Seven pairs in 14 levels of a Dirac cone, with a coupling of finite range in energy

A grain has 14 twofold levels at ε₁, …, ε₁₄ = 0, 0.5, 1.1, 1.7, 2.5, 3.4, 4.7, 8.3, 9.6, 10.5, 11.3, 11.9, 12.5, 13. With b_i† creating a pair in level i and n_i = b_i†b_i = 0 or 1, H = Σ 2ε_i n_i − Σ G_ij b_i†b_j, where G_ij = 0.6 for |i − j| ≤ 3 and 0 beyond. Bound the lowest energy E of 14 electrons that are all paired (3,432 states).

Bounds are rounded outwards (lower ones down, upper ones up). Gaps come from the printed numbers.

The best single filling of seven levels gives E ≤ 27.8 − 4.2 = 23.6. Second-order perturbation theory lowers that by 0.6²/7.2 + 0.6²/9.8 + 0.6²/9.8 + 0.6²/11.6 + … (6 terms) ≈ 0.215, to 23.385, which the bounds below show to be over E. ⟨H⟩ is linear in the positive matrix P_ij = ⟨b_i†b_j⟩ of trace 7, and a single pair's energies are ≥ −1.44, 0.44, 1.64, 2.91, …, so E ≥ 7·(−1.44) = −10.08. Yang's cap of 7·8/14 = 4 on P's eigenvalues gives E ≥ 4·(−1.44) + 3·0.44 ≥ −4.44.

Projected BCS gives E ≤ 23.3602 and diagonalization gives E ≤ 23.3365, a gain of 0.2635 on the single filling, and gaps are shares of that. Minimizing ⟨H⟩ under more and more conditions that every state obeys (⪰ 0 marks a Gram matrix) gives lower bounds:
(1) P ⪰ 0, ⟨n_i⟩ ≤ 1 and Σ⟨n_i⟩ = 7 (105 moments, 40 ms): E ≥ 5.0533, gap 6939%. This optimum has |P(1,2)| = 1.00, above √((1 − ⟨n₁⟩)(1 − ⟨n₂⟩)) = √((1 − 1.00)(1 − 1.00)), which (2) forbids.
(2) Holes, ⟨b_i b_j†⟩ ⪰ 0 (105 moments, 40 ms): E ≥ 23.3316, gap 1.9%.
(3) Positive density matrices for all 91 sets of two levels (196 moments, 0.3 s): E ≥ 23.3316, no gain to these digits.
(4) ⟨n_i n_j⟩ ⪰ 0 and Σ_j ⟨n_i n_j⟩ = 7⟨n_i⟩ (196 moments, 0.3 s): E ≥ 23.3316, no gain to these digits.
(5) The 28 matrices ⟨m b_i†b_j + (1 − m) b_j b_i†⟩ ⪰ 0, with m = n_k or 1 − n_k and i, j ≠ k (196 moments, 0.4 s): E ≥ 23.3335, gap 1.1%.
(6) Both halves of (5) separately, with Σ_(k≠i,j) ⟨n_k b_i†b_j⟩ = 6 P_ij for i ≠ j (1,288 moments, 2 s): E ≥ 23.3345, gap 0.76%.
At (5), dropping (2) gives 23.3334, (3) gives 23.3316 and (4) gives 23.3333.

Some of the moments at some of these optima (uncertified), beside the trial states':
optimum | (1) | (2) | (4) | (6) | projected BCS | diagonalization
⟨n₁⟩ | 1.00 | 1.00 | 1.00 | 1.00 | 1.00 | 1.00
⟨n₄⟩ | 1.00 | 1.00 | 1.00 | 1.00 | 1.00 | 1.00
⟨n₅⟩ | 1.00 | 1.00 | 1.00 | 1.00 | 1.00 | 1.00
⟨n₆⟩ | 1.00 | 0.99 | 0.99 | 0.99 | 0.99 | 0.99
⟨n₇⟩ | 0.94 | 0.98 | 0.98 | 0.98 | 0.98 | 0.98
⟨n₈⟩ | 0.04 | 0.02 | 0.02 | 0.02 | 0.02 | 0.02
⟨n₉⟩ | 0.01 | 0.01 | 0.01 | 0.01 | 0.01 | 0.01
⟨n₁₀⟩ | 0.003 | 0.004 | 0.004 | 0.004 | 0.003 | 0.004
⟨n₁₁⟩ | 0.0002 | 0.0002 | 0.0002 | 0.0002 | 0.0002 | 0.0002
P(7,1) | 0.97 | 0.0001 | 0.0001 | 0.0001 | 0.0001 | 0.0001
P(7,6) | 0.97 | 0.01 | 0.01 | 0.01 | 0.01 | 0.01
P(7,8) | 0.20 | 0.11 | 0.11 | 0.10 | 0.11 | 0.10
P(7,9) | 0.11 | 0.08 | 0.08 | 0.08 | 0.07 | 0.07
P(7,14) | 0.0008 | 0.0008 | 0.0008 | 0.0009 | 0.0007 | 0.0008
P's top eigenvalue | 7.00 | 1.04 | 1.04 | 1.04 | 1.04 | 1.04

So E is 23.3345 to 23.3365, with the lower bound from step (6), whose own certificate isn't printed. Other sectors are bounded by separate runs of step (6) and of the trial states. With levels 7 and 8 blocked by single electrons (energy 4.7 + 8.3) and six pairs in the rest, the total is 27.7706 to 27.7707. Breaking that pair changes the energy by 4.4341 to 4.4362, against 3.6 without interaction. With levels 6 and 8 blocked by single electrons (energy 3.4 + 8.3) and six pairs in the rest, the total is 29.0274 to 29.0275. Breaking that pair changes the energy by 5.6909 to 5.6930, against 4.9 without interaction.